A Delsarte–Yudin test of the axes through a cyclic code of length 31 and dimension 6 over GF(2) as a ground state of 1/(r² + 1)² on ℝP³⁰

N = 32 undirected axes in ℝ³¹ act as classical particles. Two at an angle θ have the distance r = sin θ. The energy E sums 1/(r² + 1)² over all 496 pairs, and E₀ is its minimum. The candidate is the axes through the sequences of length 31 over GF(2) that obey the linear recurrence with characteristic polynomial z⁶ + z⁵ + z⁴ + 1, with each symbol replaced by ±1 and the whole vector normalized.

Bounds are rounded outwards (lower ones down, upper ones up).

Words that differ in w places have the inner product 1 − (2/31)w. The code is linear, and listing it gives each word's partners as 31 at w = 15, 31 at w = 16, 1 at w = 31. Opposite points share an axis, so the counts at ± each inner product are added and halved.

With t = cos²θ, a pair has f(t) = 1/(2 − t)². The zonal polynomials of ℝP³⁰ are P₁ = (31t − 1)/30, P₂ = (385t² − 66t + 1)/320, P₃ = (3367t³ − 1295t² + 105t − 1)/2176, … Decimals are calculated from unrounded values, and then rounded.
t | partners n | f | P₁ | P₂ | P₃
1/961 | 31 | 0.25026035 | −1/31 | 2689/923521 | −0.00040999
So E/N = ½ Σ n f = 3.8790354. The candidate's structure factors S_k = 1 + Σ n P_k are S₁ = 0, S₂ = 32480/29791, S₃ = 0.98729, so it's a 1-design. Any configuration's S_k are sums of squares, and for h = Σ c_k P_k,
2E/N = 32c₀ − h(1) + Σ n (f − h) + Σ_(k≥1) c_k S_k.
A bound needs h ≤ f and c₁, c₂, … ≥ 0.

Equality needs h to touch f at the candidate's value of t, tangentially. That takes degree 1, which the design's strength covers. At t = 1/961, f = 0.25026035 and f′ = 0.25039062, so the tangent is h = 0.25807691 + 0.24231351 P₁. The slack f − h = (923521/7088952961)(t − 1/961)²(5765 − 1922t)/(2 − t)² is nonnegative on [0, 1).

Hence E₀/N ≥ (32c₀ − h(1))/2 ≈ (32 × 0.25807691 − 0.50039042)/2. Both slack sums vanish exactly on the candidate, so it is a ground state, and 3.879035 ≤ E₀/N ≤ 3.879036. Newton's products have no negative coefficient on P₁, P₂, …, so the proof works for every f with nonnegative derivatives: the candidate is universally optimal in Cohn and Kumar's sense.